The magnetization curve of the spin-(2, ½) Heisenberg dimerized J₁–J₂ chain

Each cell n ∈ ℤ has spins aₙ and bₙ of lengths 2 and ½ (ħ = 1), and

H = H₀ − h Sᶻ_total, with H₀ = Σₙ [aₙ·bₙ + 0.75 bₙ·aₙ₊₁ + 0.25 (aₙ·aₙ₊₁ + bₙ·bₙ₊₁)].

Bound M, the ground state's Sᶻ per cell, for h ≥ 0.

Bounds on energies, M and h are rounded outwards (lower ones down, upper ones up). Widths come from the printed bounds.

Let e(h) be the ground-state energy per cell. At h = 3.2, the translates of

K = 0.7 a₂·b₂ + 0.3 a₃·b₃ + 0.3 b₁·a₂ + 0.45 b₂·a₃ + 0.25 a₂·a₃ + 0.2 b₁·b₂ + 0.05 b₂·b₃ − 1.8 aᶻ₂ − 1.4 aᶻ₃ − 0.5 bᶻ₁ − 2.1 bᶻ₂ − 0.6 bᶻ₃

add up to H. The lowest sectors of K begin at −6.0203 for total Sᶻ = 5/2 (20 states), −5.980 for 7/2 (12), −5.887 for 9/2 (5) and −5.1875 for 11/2 (1). So e(3.2) ≥ −6.021.

Below, L ≤ e comes in the same way from clusters of up to seven spins, with optimized weights. These are separate certificates, which are not printed, and L(3.2) = −6.0005 improves on the bound from K. A matrix-product state with ⟨H₀⟩ ≤ ε and magnetization m (both rounded safely) gives e ≤ U = ε − hm, rounded up. Reversing all spins shows that M ≥ 0 for h > 0. A ground state at h is a trial state at h′, so (h′ − h)M ≤ U(h) − L(h′), and the best h′ on each side gives the last column. A cluster certificate proves M = 2.5 for h > 4.392.

h | ε | m | U | L | proved M
0 | −2.0803 | 0 | −2.0803 | −2.107 | within ±0.33
0.4 | −1.9605 | 0.5346 | −2.1743 | −2.209 | 0.16 to 0.86
0.8 | −1.6686 | 1.028 | −2.491 | −2.518 | 0.70 to 1.28
1.2 | −1.1979 | 1.5 | −2.9979 | −3.002 | 1.19 to 1.51
1.6 | −1.1979 | 1.5 | −3.5979 | −3.5999 | 1.489 to 1.502
2 | −1.1979 | 1.5 | −4.1979 | −4.1992 | 1.4950 to 1.5018
2.4 | −1.19792 | 1.5 | −4.79792 | −4.79888 | 1.4975 to 1.5033
2.8 | −1.1979 | 1.5 | −5.3979 | −5.3993 | 1.4983 to 1.5065
3.2 | −1.1979 | 1.5 | −5.9979 | −6.0005 | 1.498 to 1.546
3.6 | −0.3477 | 1.7384 | −6.6059 | −6.6163 | 1.51 to 1.91
4 | 0.5291 | 1.9713 | −7.3561 | −7.369 | 1.84 to 2.08
4.4 | 2.8125 | 2.5 | −8.1875 | −8.1875 | 2.5

The trial energy −1.19792 − 1.5h exceeds L(1.2) by at most 0.00408 and L(3.2) by at most 0.00258, so 1.5 − 0.00408/(h − 1.2) ≤ M ≤ 1.5 + 0.00258/(3.2 − h) in between. For 1.7 ≤ h ≤ 2.7, this keeps M within 1.491 to 1.506, where 3/2 is 3/5 of saturation. The trial state at h = 2.4 has, averaged over n, ⟨aᶻₙ⟩ = 1.847, ⟨bᶻₙ⟩ = −0.346, ⟨aₙ·bₙ⟩ = −1.349, ⟨bₙ·aₙ₊₁⟩ = −1.054, ⟨aₙ·aₙ₊₁⟩ = 3.605 and ⟨bₙ·bₙ₊₁⟩ = 0.160.

At h = 2.4, the rows 1.6 and 3.2 give (−3.5999 + 4.79792)/0.8 ≤ M ≤ (−4.79792 + 6.0005)/0.8. That interval depends on the cluster (a run of sites in the order a₁, b₁, a₂, …) as follows.

best of up to three clusters of each length, by the sum of both L | L(1.6) | L(3.2) | M(2.4) | width, as a part of saturation | time
a₁…b₂ | −3.649 | −6.049 | 1.43 to 1.57 | 5.6% | 0.1 s
a₁…a₃ | −3.6024 | −6.012 | 1.494 to 1.518 | 0.96% | 0.6 s
a₁…b₃ | −3.60231 | −6.0024 | 1.494 to 1.506 | 0.48% | 1 s
first table (up to 7 spins) | −3.5999 | −6.0005 | 1.4975 to 1.5033 | 0.23% | 2 s

The rounded table can't prove an exactly flat plateau, but it limits how wide one can be. A state of magnetization M has ⟨H₀⟩ ≥ L + hM for every row of the first table. To be a ground state it must lie at or below every trial energy, which is possible only between the fields listed here for chosen values of M.

M | ⟨H₀⟩ ≥ | lowest h | highest h
1/2 | −2.009 | (−2.009 + 2.0803)/0.5 ≥ 0.14 | (−1.6686 + 2.009)/(1.028 − 0.5) ≤ 0.65
3/2 | −1.19888 | (−1.19888 + 1.6686)/(1.5 − 1.028) ≥ 0.99 | (−0.3477 + 1.19888)/(1.7384 − 1.5) ≤ 3.58